Gap of an XYZ ferromagnet at its factorizing field on the pyrochlore lattice

Spins ½ sit on the pyrochlore lattice (each site has 6 neighbours). H sums a term h over the bonds: P + (1/2)Q, where P projects on 3|↑↑⟩ − 5|↓↓⟩ and Q on the singlet. Bound the least nonzero level Δ in the limit of large tori.

All bounds are rounded outwards (lower ones down, upper ones up). The percentage width comes from the printed bounds.

In Pauli matrices, h = 3/8 − (47/136)XX′ + (13/136)YY′ + (1/8)ZZ′ − (2/17)(Z + Z′). The two uniform products of |↑⟩ ± (√15/5)|↓⟩ have zero energy, and overlap by 1/4 per site.

Upper bounds. Call one ground state's spin 0 and the orthogonal spin 1. Then h gives 01 the energy 47/68 and 11 the energy 2/17, with amplitude 13/68 for 01 ↔ 10 and −√15/17 for 01 ↔ 11. Waves of a few flips become orthogonal to both ground states on large tori. One flip spread evenly over all sites costs 6 × 15/17 = 90/17. The normalized uniform waves of one flip and two on bonds have the matrix [[90/17,−6√5/17], [−6√5/17,265/34]], whose lowest level gives Δ ≤ 5.07. The best one-flip Bloch wave found gives Δ ≤ 3.77. Bloch waves of all configurations within 1, 2 moves of one flip (16, 96 per cell, 0.06 s) give 3.71, 3.70, and 97.9% of the best one's weight is on single flips. Allowing up to 4 moves gains nothing in the first 3 digits.

Lower bounds come from H² ≥ γH. In H², products of disjoint bonds are ≥ 0, and adjacent ones obey {h,h′} ≥ −c(h + h′), with c set by the worse parity sector of three spins:
on ↓↑↑, ↑↓↑, ↑↑↓, ↓↓↓: h + h′ = [[35,−17,0,−30], [−17,34,−17,0], [0,−17,35,−30], [−30,0,−30,100]]/68, {h,h′} = [[612,−595,1189,−2010], [−595,578,−595,1020], [1189,−595,612,−2010], [−2010,1020,−2010,5000]]/4624, c = 0.2424 ≤ 0.243
Also (1/2)h ≤ h² ≤ h. So each bond is left with γ = 1/2 − 10 × 0.243 ≈ −1.9, which proves nothing.

Knabe's argument squares the star of bonds at each site, which counts each adjacent pair once and each h² twice. The star of 6 has gap ≥ 0.617. Then each bond is left with γ = 0.617 + 0.617 − 1, and Δ ≥ 0.234.
The triangles of bonds have gap 69/68. Square each instead, correct the count of h², and pay c for the adjacent pairs left over. Then each bond is left with γ = 2 × 69/68 − 1 − 6 × 0.243 ≈ −0.43, which proves nothing.

A semidefinite program instead splits H² − γH, sharing out its nearby products and each P and Q among clusters so that every cluster's operator is ≥ 0:
clusters added | shapes so far | unknown weights | Δ ≥ | seconds
three connected sites | 2 | 4 | 0.170 | 0.03
a site with its neighbours and all their mutual bonds | 3 | 15 | 1.46 | 0.2
loops of 3 and 6 sites | 4 | 20 | 1.62 | 0.3
all connected sets of 4 | 8 | 46 | 1.62 | 0.4
all connected sets of 5 | 18 | 164 | 2.30 | 1
two loops with a common bond, up to 7 sites | 19 | 190 | 3.26 | 1
Without the products of disjoint bonds, the last row would give 1.33.

So 3.26 ≤ Δ ≤ 3.70, a width of 12% of the upper bound.